A spin-1 Coulomb problem with Weyl spin–orbit coupling, in a Zeeman field

In effective atomic units, H = ½p² + 1.5S·p − 0.05S_z − 1/r, with spin-1 matrices S. Enclose E, the lowest level with J_z = L_z + S_z = 0, in the 3D continuum.

Bounds, including intermediate ones, are rounded outwards (lower ones down, upper ones up). Gaps and percentages come from the printed numbers.

Without the attraction, H₀ has the lowest band ½p² − √((1.5p_x)² + (1.5p_y)² + (1.5p_z − 0.05)²). At its minimum the spin lies along the field, and the energy is E₀ = −1.5²/2 − 0.05 = −1.175.

Absorbing the coupling into a matrix gauge field costs at most (2.25 + 2.25)/2, so the diamagnetic inequality gives E ≥ −0.5 − 2.25 − 0.05 = −2.8. Giving 0.195p² to the attraction puts its lowest level in this sector, n = 1, at −0.5/0.39. Then the band of H₀ − 0.195p² starts at −1.5²/1.22 − 0.05 ≥ −1.8943. Together, E ≥ −3.1764. From above, the trial function e^(−λr) with nℓ, m, spin = 1s, 0, 0 has ⟨H⟩ = 0.5λ² − λ, and λ = 1 gives E ≤ −0.5.

To prove E ≥ ε, show that H − ε has no negative eigenvalue. For a share t of the kinetic energy, write H − ε = [t(p² + λ²)/2 − 1/r] + W. The bracket is diagonal in the Sturmians, which are Coulomb functions with the common exponent λ and ⟨1/r⟩ = 1, here times i^ℓ. Its entries are tλn − 1, with n = radial nodes + ℓ + 1, so only the first few are negative. If W ≥ 0, then W ≥ WP(PWP)⁻¹PW for any projector P (Aronszajn), and with P on a few Sturmians that leaves a finite matrix. For one function φ, with w = ⟨s, Wφ⟩ on each Sturmian s, the determinant changes sign, so that one negative eigenvalue is lifted, if ⟨φ, Wφ⟩ + Σw²/(tλn − 1) < 0. Sturmians left out of a table have w = 0.

Take t = 0.32, λ = 2.2 and ε = −2.48. Then the band of H₀ − 0.16p² starts at −1.5²/1.36 − 0.05 ≥ −1.70442. That is at least ε + tλ²/2 = −1.7056, so W ≥ 0. For the single Sturmian φ with nℓ, m, spin = 1s, 0, 0, which S_z annihilates,
  Wφ = [1.496/r + 0.06 + 1.5S·p]φ.
The table has each operator's element between s and φ at λ = 1. By scaling, w is their sum with the weights 0.06/2.2 ≈ 0.027273 and 1.5, plus 1.496 for s = φ.
s (nℓ, m, spin) | overlap | S·p | w | tλn − 1 | w²/(tλn − 1)
1s, 0, 0 | 1 | 0 | 1.523 | −0.296 | −7.836
2s, 0, 0 | −√2/2 | 0 | −0.01928 | 0.408 | 9.1e-4
2p, 1, −1 | 0 | −√2/2 | −1.061 | 0.408 | 2.759
2p, −1, +1 | 0 | √2/2 | 1.061 | 0.408 | 2.759
The last column and ⟨φ, Wφ⟩ = 1.523 add up to −0.79 < 0. That lifts the bracket's only negative entry, so E ≥ −2.48.

A mixture φ = Σ c·s does better, at t = 0.32, λ = 1.8 and ε = −2.31. Then the band of H₀ − 0.16p² starts at −1.5²/1.36 − 0.05 ≥ −1.70442. That covers ε + tλ²/2 = −1.7916. With ⟨X⟩ for ⟨s, Xφ⟩ at λ = 1.8,
  w = ⟨s, Wφ⟩ = 1.224·n·c + 0.69⟨1⟩ + 1.5⟨S·p⟩ − 0.05⟨S_z⟩.
s (nℓ, m, spin) | c | ⟨1⟩ | ⟨S·p⟩ | ⟨S_z⟩ | w | tλn − 1 | w²/(tλn − 1)
1s, 0, 0 | 15 | 7.9405 | −5.6569 | 0 | 15.354 | −0.424 | −556.00
2s, 0, 0 | 1 | −4.78145 | 0 | 0 | −0.85120 | 0.152 | 4.7667
2p, 1, −1 | 4 | 4.44444 | −10.6066 | −4.44444 | −2.8290 | 0.152 | 52.653
2p, −1, +1 | −4 | −4.44444 | 10.6066 | −4.44444 | 3.2735 | 0.152 | 70.499
3s, 0, 0 | 0 | −0.68041 | 3.2660 | 0 | 4.4295 | 0.728 | 26.951
3p, 1, −1 | 0 | −2.2222 | −1.0000 | 2.2222 | −3.1444 | 0.728 | 13.581
3p, −1, +1 | 0 | 2.2222 | 1.0000 | 2.2222 | 2.9222 | 0.728 | 11.730
3d, 1, −1 | 0 | 0 | −4.0000 | 0 | −6.0000 | 0.728 | 49.451
3d, 0, 0 | 0 | 0 | 4.6188 | 0 | 6.9282 | 0.728 | 65.934
3d, −1, +1 | 0 | 0 | −4.0000 | 0 | −6.0000 | 0.728 | 49.451
Here Σ cw = 205.0 and the last column sums to −211.0. Their total is negative, so E ≥ −2.31.

Now P takes all Sturmians with n ≤ N. The upper bound is Rayleigh–Ritz's in the same shells, with its own λ, and both are checked in interval arithmetic.
N | functions | λ | t | lower | upper | gap/binding | seconds, given λ
1 | 1 | 2.2 | 0.32 | −2.48 | −0.5 | 2.1 | 0.009
2 | 5 | 2.1 | 0.284 | −2.25 | −1.69 | 0.59 | 0.01
3 | 12 | 2.1 | 0.26 | −2.153 | −2.064 | 0.095 | 0.01
5 | 35 | 2.1 | 0.254 | −2.1189 | −2.1137 | 0.0055 | 0.02
7 | 70 | 2.1 | 0.25 | −2.11679 | −2.11650 | 3.1e-4 | 0.02
10 | 145 | 2.1 | 0.25 | −2.1166643 | −2.1166613 | 3.2e-6 | 0.03
14 | 287 | 2.1 | 0.25 | −2.1166629579 | −2.1166629522 | 6.1e-9 | 0.09
The binding energy obeys 0.9416629522 ≤ E₀ − E ≤ 0.9416629579, and relative gaps use its lower end. The earlier lower bounds fall short of the best upper one by 73% (diamagnetic inequality), 113% (shared kinetic energy), 39% (one-function projection) and 21% (mixture).

Perturbation theory from −1/2 adds −2.25 (ℓ = 1) at second order. Its total, −2.750, is below the best lower bound by 67% of the binding energy.

Keeping only the lowest angular momenta, at N = 7 and the same λ, with t searched afresh:
max ℓ | its weight in ψ at N = 14 (uncertified) | lower | upper
0 | 0.4599 | −2.46 | −0.4
1 | 0.4391 | −2.25 | −1.77
2 | 0.1008 | −2.11694 | −2.11617
3 | 1.9e-4 | −2.11679 | −2.11650
4 | 2.1e-7 | −2.11679 | −2.11650

The best Ritz function's moments (uncertified), with the first trial's in brackets, are ⟨1/r⟩ ≈ 1.39 (1.00), ⟨r⟩ ≈ 1.01 (1.50), ⟨S·p⟩ ≈ −1.89 (0) and ⟨S_z⟩ ≈ 0.0426 (0).

Varying a factor on the coupling:
factor | E₀ | binding at least | at most
0.3 | −0.15125 | 0.53645 | 0.53647
0.7 | −0.60125 | 0.76355 | 0.76356
1 | −1.175 | 0.94166 | 0.94167
1.4 | −2.255 | 1.17085 | 1.17091

The sector's lowest level of H + gS_z is concave in g, and its slope is the mean ⟨S_z⟩. So the chords between lower bounds at ±g and E ≤ −2.1166629522 enclose that mean.
g | lower at g | lower at −g | mean ≥ | ≤
0.01 | −2.1162791859 | −2.1171319690 | 0.0383 | 0.0470
0.002 | −2.1165793836 | −2.1167499418 | 0.0417 | 0.0435
0.0002 | −2.1166544470 | −2.1166715029 | 0.04252 | 0.04276